Stability against breakup of charges (+3, −2, −2, +2, −1) of masses (10, 10, 10, 1, 1)

Five point charges move in continuous three-dimensional space, with H = Σ pᵢ²/2mᵢ + Σᵢ<ⱼ qᵢqⱼ/rᵢⱼ and ħ = 1. Particles 1 to 5 have charges +3, −2, −2, +2, −1 and masses 10, 10, 10, 1, 1. E is the bottom of the spectrum, at zero total momentum, with identical particles symmetric in space. Labels such as 12 name groups of particles. Is there a bound state, and by how much?

All bounds are rounded outwards (lower ones down, upper ones up), with T rounded up. Percentages come from the printed numbers and, except the first trial function's, are rounded down.

By the HVZ theorem the continuum starts at the lowest breakup into two fragments. A trial energy proves binding only against lower bounds on those. A fragment with no attraction counts as 0, and a pair with attraction −g/r and ν = 1/mᵢ + 1/mⱼ has −g²/(2ν). Triples are bounded below by a verified local energy (Barta) or by their pairs, and quadruples by a splitting into triples. Upper bounds come from Gaussians or from their own breakups. Rounded outwards:
12, 13: g = 6, ν = 0.2, energy −90
15: g = 3, ν = 1.1, energy [−4.091, −4.090]
24, 34: g = 4, ν = 1.1, energy [−7.273, −7.272]
45: g = 2, ν = 2, energy −1
123: [−117.827, −117.576], at least 30% below its pair 12
124, 134: [−90.106, −90.000], not shown to be below its pair 12
125, 135: [−90.655, −90.477], at least 0.53% below its pair 12
145: [−4.101, −4.090], not shown to be below its pair 15
234: [−8.053, −8.028], at least 10% below its pair 24
245, 345: [−7.285, −7.272], not shown to be below its pair 24
1234: [−121.892, −119.539]
1235: [−118.809, −117.576]
1245, 1345: [−91.166, −91.000]
2345: [−8.329, −8.028]

The breakups, up to symmetry, are:
fragments | their charges | energy
1234 + 5 | +1, −1 | [−121.892, −119.539]
123 + 45 | −1, +1 | [−118.827, −118.576]
1235 + 4 | −2, +2 | [−118.809, −117.576]
125 + 34 | 0, 0 | [−97.928, −97.749]
245 + 13 | −1, +1 | [−97.285, −97.272]
1245 + 3 | +2, −2 | [−91.166, −91.000]
124 + 35 | +3, −3 | [−90.106, −90.000]
234 + 15 | −2, +2 | [−12.144, −12.118]
2345 + 1 | −3, +3 | [−8.329, −8.028]
145 + 23 | +4, −4 | [−4.101, −4.090]
235 + 14 | −5, +5 | 0
The lowest is 1234 + 5. If the lowest breakup has oppositely charged fragments, their 1/r tail binds them. So it's enough to get below the breakups whose fragments aren't oppositely charged, which lie at or above −97.928 (125 + 34). The fragments 1234 + 5 already do, so the system is bound whatever a trial function gives.

A first trial function is exp(−Σ aᵢⱼrᵢⱼ²), with a₁₂ = a₁₃ = 150, a₁₅ = 0.10, a₂₄ = a₃₄ = 0.53, a₄₅ = 0.057 and the rest zero. Its kinetic energy is (3/2)Σaν ≈ (3/2)(2 × 150 × 0.2 + 0.10 × 1.1 + 2 × 0.53 × 1.1 + 0.057 × 2) ≈ 92.1. Each ⟨1/r⟩ is √(8/(πΩ)), where Ω is the pair's resistance in a network of conductances aᵢⱼ: Ω₁₂ = Ω₁₃ = 0.006655, Ω₁₄ = 0.9153, Ω₁₅ = 6.490, Ω₂₃ = 0.01329, Ω₂₄ = Ω₃₄ = 0.9155, Ω₂₅ = Ω₃₅ = 6.494, Ω₄₅ = 6.741. The potential energy is −12 × 19.56 + 6 × 1.668 − 3 × 0.6264 + 4 × 13.84 − 8 × 1.668 + 4 × 0.6262 − 2 × 0.6146 ≈ −183.3. The total, about −91.2, is 25% short of −121.892.

Sums of such Gaussians, symmetrized and with every aᵢⱼ locally optimized as a random search adds terms, under a growing cap on their widths, give in ball arithmetic the upper bounds U. Margins are relative, and rounded down.
Gaussians | U | margin below −121.892 | below −119.539 (no proof) | seconds
1 | −104.4 | −14.4% | −12.7% | 0.03
4 | −118.1 | −3.12% | −1.21% | 0.1
12 | −119.6 | −1.89% | 0.0510% | 0.7
35 | −119.881 | −1.65% | 0.286% | 2.1
100 | −119.949 | −1.60% | 0.342% | 6.8
300 | −119.960 | −1.59% | 0.352% | 33

The system is bound, as argued above. But U doesn't get below −121.892, so no least binding energy is proved. A separate splitting of H into triples gives E ≥ −123.92, so the binding energy is at most 4.39.

In the last trial state (⟨1/r⟩ is rounded so as to raise the energy, and ⟨r⟩ is uncertified):
pairs | qᵢqⱼ | ⟨1/r⟩ | ⟨r⟩ | ⟨r⟩ of the pair alone
12, 13 | −6 | 24.167 | 0.0662 | 0.0500
14 | +6 | 1.9279 | 0.770 | –
15 | −3 | 0.71165 | 1.90 | 0.550
23 | +4 | 13.743 | 0.0949 | –
24, 34 | −4 | 1.9491 | 0.769 | 0.413
25, 35 | +2 | 0.71118 | 1.90 | –
45 | −2 | 0.78302 | 1.90 | 1.50
Its potential energy is thus V ≤ −239.91, and its kinetic energy is found to be T ≤ 562.73/m₁ + 306.52/m₂ + 306.52/m₃ + 2.0554/m₄ + 0.33093/m₅. For other masses the same state, best dilated, gives E ≤ −V²/(4T). That proves binding if it's below each breakup whose fragments don't have opposite charges, since a 1/r tail binds any that do. For a fragment of three or more, lighter particles keep the lower bound, and ones f times as heavy at worst multiply it by f. For example:
change | T | E ≤ | those breakups ≥ | verdict
m₁ × 0.8 | 134.04 | −107.35 | −97.93 (125 + 34) | bound
m₁ × 1.25 | 108.71 | −132.36 | −120.60 (125 + 34) | bound
m₂ × 0.8 | 127.63 | −112.74 | −97.93 (125 + 34) | bound
m₂ × 1.25 | 113.84 | −126.39 | −120.60 (125 + 34) | bound
m₄ × 0.8 | 120.48 | −119.43 | −96.59 (125 + 34) | bound
m₄ × 1.25 | 119.56 | −120.35 | −99.55 (125 + 34) | bound
m₂ and m₃ × 0.8 | 135.29 | −106.35 | −97.77 (125 + 34) | bound
m₂ and m₃ × 1.25 | 107.71 | −133.59 | −120.73 (125 + 34) | bound